Delsarte–Yudin and Cohn–Woo three-point bounds for 41 particles on the sphere S⁷ with the Coulomb repulsion 1/r

N = 41 classical particles lie on the unit sphere in ℝ⁸, and r is the chord between two. The energy E sums 1/r over all 820 pairs, and E₀ is its minimum.

Bounds are rounded outwards (lower ones down, upper ones up). The percentages that pairs and triples leave or close come from the printed bounds.

With t = x·y = 1 − r²/2, a pair has f(t) = 1/(2 − 2t)^(1/2). The zonal polynomials of S⁷ are P₁ = t, P₂ = (8t² − 1)/7, P₃ = (10t³ − 3t)/7, P₄ = (40t⁴ − 20t² + 1)/21, … By the addition theorem, each structure factor S_k = 1 + (2/41) Σ_pairs P_k(t) is a sum of squares. For h = Σ c_k P_k,
E = 840.5 c₀ − 20.5 h(1) + Σ_pairs (f − h) + 20.5 Σ_(k≥1) c_k S_k,
so E₀ ≥ 840.5 c₀ − 20.5 h(1) if h ≤ f and c₁, c₂, … ≥ 0.

Where should h touch f? The uniform moments are ⟨t^j⟩ = 0, 1/8, 0, 3/80, … If S₁ to S_m vanished, a particle's 40 partners would have Σ t^j = 41⟨t^j⟩ − 1 = −1, 33/8, −1, 43/80, … up to j = m. Rule m, the Gauss or Radau quadrature for these sums, puts w partners at each root t of a polynomial. As f's derivatives are nonnegative, its Hermite interpolant there is an h ≤ f. Each has c_k ≥ 0, and proves E₀ ≥ 20.5 Σ w f. The last column is the rule's own 1 + Σ w P_(m+1)(t), which no real configuration can make negative. All entries are calculated from the unrounded t and w.
m | polynomial | t (w) | f(t) | lower bound | S_(m+1)
1 | 40t + 1 | −1/40 (40) | 0.6984 | 572.7 | −4.7
2 | (t + 1)(312t − 25) | −1 (3.89), 0.080 (36.11) | 0.5000, 0.7373 | 585.61 | −4.1
3 | 256t² + 56t − 25 | −0.440 (14.9), 0.222 (25.1) | 0.5892, 0.8015 | 592.368 | 0.16
At m = 4 the rule needs w = −0.19 at t = −1. Rule 3 has S₅ = 2.0, S₆ = 1.5, S₇ = 0.34, S₈ = 0.81, S₉ = 1.3, and nothing negative up to k = 16, so by duality those degrees add nothing.

For an explicit h of degree 3, round the nodes to −0.4, −0.4, 0.2, 0.2 (doubled where h is tangent). Calculated unrounded and shown to 6 decimals, f's divided differences are
order 0: 0.597614, 0.597614, 0.790569, 0.790569
order 1: 0.213434, 0.321592, 0.494106
order 2: 0.180264, 0.287523
order 3: 0.178766
h = 0.597614 + 0.213434(t + 0.4) + 0.180264(t + 0.4)² + 0.178766(t + 0.4)²(t − 0.2)
= 0.706109 + 0.357645t + 0.287523t² + 0.178766t³
= 0.74205 + 0.411274 P₁ + 0.251583 P₂ + 0.125136 P₃.
Here f − h = (t + 0.4)²(t − 0.2)² f⁽⁴⁾(ξ)/24 ≥ 0, h(1) = 1.53004 and E₀ ≥ 592.32.

Could real particles follow rule 3? Call its shells A, B. The polynomials ℓ_a = Σ ℓ_ak P_k that are 1 on shell a and 0 on the others are 0.3348 − 1.5102 P₁, 0.6652 + 1.5102 P₁. Sums of their products would be uniform averages, so a pair in shell c, at t, would carry 41 Σ ℓ_ak ℓ_bk P_k(t)/n_k − ℓ_a(1)δ_bc − ℓ_b(1)δ_ac triangles with the other sides a and b, where n_k = 1, 8 counts harmonics. The table uses the unrounded t and ℓ.
ab on c | Gram determinant | count
AA on A | 0.247 | 1.799
AB on A | 0.649 | 12.104
BB on A | 0.664 | 12.993
AA on B | 0.649 | 7.188
AB on B | 0.664 | 7.715
BB on B | 0.874 | 16.382
The counts aren't all integers. About one particle, each of its B partners would see others at azimuthal cosines −0.515 (×7.715), 0.181 (×16.382), so (from the unrounded values) their structure factors on S⁶ would start 0, 0, 0.07, 0.75, 2.05, 1.05.

For three distinct particles x, y, z let u = x·y, v = x·z, p = y·z − uv and q = (1 − u²)(1 − v²). The zonal polynomials of the azimuths about x become Q₀ = 1, Q₁ = p, Q₂ = (7p² − q)/6, Q₃ = (3p³ − pq)/2, Q₄ = (33p⁴ − 18p²q + q²)/16, Q₅ = (143p⁵ − 110p³q + 15pq²)/48, … Averaged over triples, M_k[i, j] = 39⟨u^i v^j Q_k⟩ + ⟨u^(i+j) (1 − u²)^k⟩ is positive semidefinite, by the same addition theorem, and the Gram determinant requires q ≥ p². A semidefinite program adds this up to total degree D, and interval arithmetic verifies its bound.
D | moments | nearest shells t (w) with w > 0.06, uncertified | lower bound | seconds
6 | 22 | −0.44 (14.9), 0.22 (25.1) | no gain | 0.1
8 | 40 | −0.44 (14.9), 0.22 (25.1) | no gain | 0.5
10 | 66 | −0.44 (14.9), 0.22 (25.1) | no gain | 0.9
12 | 101 | −0.44 (14.9), 0.22 (25.1) | no gain | 1.9

The best of 1000 numerical descents has, numerically, 10 kinds of site, with t from −0.537 to 0.345. Its verified energy gives 592.368 ≤ E₀ ≤ 592.647. Random positions average 617.09, so the correlation energy (the amount that the upper bound saves) is 24.44. Pairs alone leave 1.1% of the correlation energy. Triples close 0% of that at D = 6, 0% at D = 8, 0% at D = 10 and 0% at D = 12, leaving 1.1%.